Frustrating spins 3/2 on a 7-site fragment of the face-centred cubic lattice

All 7 sites have spin s = 3/2. H = Σ J Sᵢ·Sⱼ over 10 bonds:
J = 1 on 1–7, 2–4, 2–7, 3–4, 3–7, 4–5, 4–6
J = x on 1–2, 1–3, 4–7
As x rises from 0, bound the first point x* at which the ground state's total spin changes.

Bounds are rounded outwards (lower ones down, upper ones up), and the intercepts and slopes of the states' lines are rounded up. Percentages come from the printed bounds.

Write H = A + xB. For x ≤ 0, Lieb–Mattis applies to the sublattices {1,2,3,5,6} and {4,7}, of spins 5×3/2 = 15/2 and 2×3/2 = 3, so S = 9/2. Let E be the lowest energy with S = 9/2, and F that of the other 10 sectors. Certified diagonalization (0.1 s) gives, at x = 0:
S | multiplets | energy ≥ | slope ⟨B⟩ ≤
1/2 | 210 | −13.906 | 3.066
3/2 | 364 | −15.270 | 2.709
5/2 | 426 | −16.496 | 3.296
7/2 | 400 | −17.576 | 4.686
9/2 | 315 | −18.558 | 6.378
11/2 | 210 | −14.969 | 6.066
13/2 | 119 | −10.543 | 5.927
15/2 | 56 | −5.296 | 5.909
The 3 sectors left out have energy ≥ 0.785.

Split B into solvable pieces, with S(…) summing spins:
  S₁·S(2,3) ≥ −(3/2)×(3 + 1) = −6
  S₄·S₇ ≥ −(3/2)×(3/2 + 1) = −3.75
So B ≥ −6 − 3.75 = −9.75. By Weyl, F ≥ −17.576 − 9.75x while E's state at x = 0 gives E ≤ −18.557 + 6.378x, so x* ≥ 0.981/16.128 ≥ 0.0608.

E and F are concave, so they lie above their chords and below their states' lines ⟨A⟩ + x⟨B⟩. The spin holds while one of E's lines is under F's chords, and has changed once one of F's lines is under E's chords. A coarse scan first finds the spin changed at x = 0.5, so start there.
x = 0.5: E ≥ −15.485 with line −18.328 + 5.688x, and F ≥ −16.365 (S = 5/2) with line −15.455 − 1.818x.
  −18.557 + 6.378x minus F's chord is −0.981 at 0 and 0.997 at 0.5, so x* ≥ 0.5×0.981/1.978 ≥ 0.24.
  −15.455 − 1.818x minus E's chord is 3.103 at 0 and −0.879 at 0.5, so x* ≤ 0.5×3.103/3.982 ≤ 0.39.
x = 0.3: E ≥ −16.675 with line −18.514 + 6.134x, and F ≥ −16.544 (S = 7/2) with line −17.235 + 2.306x.
  [0, 0.3] is safe: at worst, at 0.3, −16.673 < −16.544.
  −18.514 + 6.134x minus F's chord is −0.1298 at 0.3 and 0.918 at 0.5, so x* ≥ 0.3 + 0.2×0.1298/1.0478 ≥ 0.324.
  −17.235 + 2.306x minus E's chord is 0.1318 at 0.3 and −0.597 at 0.5, so x* ≤ 0.3 + 0.2×0.1318/0.7288 ≤ 0.337.
x = 0.34: E ≥ −16.4306 with line −18.4967 + 6.0771x, and F ≥ −16.4565 (S = 7/2) with line −17.1616 + 2.0742x.
  −18.4967 + 6.0771x minus F's chord is −0.12957 at 0.3 and 0.026014 at 0.34, so x* ≥ 0.3 + 0.04×0.12957/0.155584 ≥ 0.3333.
  −17.1616 + 2.0742x minus E's chord is 0.13566 at 0.3 and −0.025772 at 0.34, so x* ≤ 0.3 + 0.04×0.13566/0.161432 ≤ 0.3337.

So 0.3333 ≤ x* ≤ 0.3337. The width is 0.12% of the lower end, and Weyl's bound reached 18% of that end. To first order in x, S = 7/2 would cross at (−17.576 + 18.558)/(6.378 − 4.686) ≈ 0.580. Classical spins start to cant near 0.310. Further diagonalization finds a ground state with S = 7/2 at x = 0.335; S = 5/2 at x = 0.5 and 1; S = 7/2 at x = 1.5 and 2; S = 9/2 at x = 3, 5 and 10.